A moment bootstrap for the Kondo lattice model on the dimerized chain at n = 1

Spin-½ electrons move on an infinite one-dimensional lattice with sites A and B in each cell. Each site i also has a localized spin ½, labelled i′. Each cell's bonds, with the far end's cell offset in brackets, are of two types:
  α (strong): A–B, with t = 1
  β (weak): B–A(1), with t = 0.3
Each site has two bonds.

  H = −Σ_bonds t T_ij + Σ_sites J_K S_i·S_i′,

with T_ij = Σ_σ (c†_iσ c_jσ + h.c.), q_i = n_i − 1 and S_i the spin at i. Here J_K = −4. There is n = 1 electron per site, and e is the ground-state energy per site. Which families of operators raise the lower bound on e most?

Bounds on e are rounded outwards (lower ones down, upper ones up). Gaps and percentages come from the rounded bounds.

For any operators O_a, the matrix ⟨O_a† O_b⟩ is positive semidefinite. The expectation values (moments) of a ground state averaged over the symmetries of H, particle–hole included, obey this. So the least energy of all symmetric moments that do, and that have the given density, is a lower bound, which a sum of squares certifies. Sites are named by position, so B1 is site B of cell 1. The equation of motion
  [c↑(A1), H] = −0.3 c↑(B0) − c↑(B1) − 2(S(A1′)·σ c(A1))↑
suggests which O to try, with σ the Pauli matrices.

Positive density matrices on single bonds, kept throughout, give e ≥ −1.75892. At that optimum the amplitudes g = ⟨c†_i↑ c_j↑⟩ around the unprimed orbital of a site have Σg² = 2 × 0.420² ≈ 0.353, above Pauli's limit ⟨n↑⟩(1 − ⟨n↑⟩) = 0.500 × 0.500 ≈ 0.250. Operators are taken from windows: those of radius 0 to 4, counted in bonds, around the site A0 hold 1, 3, 5, 7 and 9 sites. Taking as O every c_i and c†_i in the largest window gives −1.67906. That optimum has Σg² = 0.3414² + 0.3053² ≈ 0.210. The orbital is empty, spin up, spin down or doubly occupied with probabilities 0.091, 0.409, 0.409 and 0.091, for which Cauchy–Schwarz allows 0.409(√0.091 + √0.091)² ≈ 0.149, so no state has these moments. Adding b_iσ = (2n_i,−σ − 1)c_iσ and S_i′ c_i gives −1.54187. With windows of radius 0, 1, 2, 3 and 4 this bound is −1.75892, −1.56184, −1.54306, −1.54198 and −1.54187.

Upper bounds come from trial states. Uncorrelated sites, filled at random so as to minimize just the on-site terms, have energy −1. A Fermi sea among frozen local spins (hardly any net spin) gives e ≤ −1.43808. Matrix-product states of bond dimension 16 and 40 give e ≤ −1.52966 and −1.52971. A gap is the distance from a lower bound to −1.52971, relative to the energy −1 + 1.52971 = 0.52971 gained over the uncorrelated sites.

Each round now tries every remaining family and keeps the best. One-site operators fill the window of radius 4, and the others that of radius 3, which has 6 bonds. Here a pair i, j is a bond; a triple i, j, k is any three connected sites; l is two bonds from i. Adjoints and all spin components are included, and an index may be primed. A ground state also has ⟨[H, O]⟩ = 0, which is tried for number-conserving O of low degree whose equation needs no new moments. Each entry is the rise of the rounded lower bound, in percent of the distance 0.01216 from −1.54187 to the upper bound, and 0 stands for anything under 0.05.
family | new moments at first | round 1 | round 2 | round 3 | round 4 | round 5 | round 6
{n_i, n_i², S_i S_i′, S_i, c†_i c_j} | 161 | 0.8 | 0.5 | 0.1 | 0.2 | 0 | 0.2
{c_i c_i, c_i c_j} | 24 | 0.6 | 0.4 | 0 | 0.1 | 0 | 0
q_i c_j | 50 | 10.0 | 3.5 | 1.5 | 2.5 | kept | kept
S_i c_j | 190 | 69.7 | kept | kept | kept | kept | kept
c†_i c_j c_j | 49 | 8.6 | 3.0 | 1.5 | kept | kept | kept
S_i S_j | 236 | 0 | 5.3 | 0 | 0 | 0 | 0
{c†_i b_j, b†_i b_j} | 112 | 0 | 0 | 0 | 0 | 0 | 0
q_i b_j | 50 | 6.3 | 0.8 | 0.3 | 1.0 | 0.5 | 0.3
c_i c_j c_k | 20 | 0 | 0 | 0 | 0 | 0 | 0
S_i c_l | 186 | 13.6 | 15.9 | kept | kept | kept | kept
S_i S_l | 198 | 0 | 0.5 | 0 | 0 | 0 | 0
⟨[H, O]⟩ = 0 | 0 | 3.0 | 1.8 | 0.2 | 0.5 | 1.0 | kept
Once S_i c_j is in, the gain from S_i S_j grows from 0% to 5.3%.

In the ladder each row adds to those above it. The last columns are some uncertified means at one optimum. Sums and limits use their unrounded values.
added | moments | largest matrix | seconds for this solve alone | lower bound | gap | S_i·S_i′ | T_ij on α | T_ij on β | Σg² | its Cauchy–Schwarz limit
bonds only | 48 | 10 | <0.1 | −1.75892 | 43% | 0.167 | 1.681 | 1.681 | 0.353 | 0.214
c_i | 54 | 10 | <0.1 | −1.67906 | 28% | 0.203 | 1.366 | 1.221 | 0.210 | 0.149
{b_i, S_i′ c_i} | 94 | 27 | <0.1 | −1.54187 | 2.3% | 0.181 | 1.528 | 0.350 | 0.154 | 0.195
S_i c_j | 284 | 51 | 0.2 | −1.53339 | 0.69% | 0.180 | 1.542 | 0.277 | 0.153 | 0.195
S_i c_l | 556 | 71 | 0.5 | −1.53146 | 0.33% | 0.180 | 1.548 | 0.244 | 0.154 | 0.196
c†_i c_j c_j | 669 | 83 | 0.4 | −1.53128 | 0.30% | 0.180 | 1.548 | 0.241 | 0.153 | 0.195
q_i c_j | 796 | 95 | 0.6 | −1.53097 | 0.24% | 0.180 | 1.549 | 0.237 | 0.153 | 0.195
⟨[H, O]⟩ = 0 | 796 | 95 | 0.7 | −1.53085 | 0.22% | 0.180 | 1.550 | 0.236 | 0.154 | 0.195
q_i b_j | 938 | 107 | 0.9 | −1.53081 | 0.21% | 0.180 | 1.550 | 0.235 | 0.154 | 0.195
A spin with two neighbours has Σ_j S_i·S_j ≥ −1. In the row 'bonds only', the unprimed orbital of a site holds a spin with probability 0.690, which allows −0.690, yet the sum is −0.793. The later rows respect this to 0.01 on that orbital.

From the bound −1.53081 after round 6, leaving out {b_i, S_i′ c_i} costs 0.02082; c_i costs 0.01334; S_i c_j costs 0.00691; S_i c_l costs 0.00131; q_i c_j costs 0.00028; c†_i c_j c_j costs 0.00017; ⟨[H, O]⟩ = 0 costs 0.00010; q_i b_j costs 0.00004.

Result: −1.53081 ≤ e ≤ −1.52971, a gap of 0.21%. The best mean-field energy found, −1.43808, is too high by 0.09163 to 0.09273.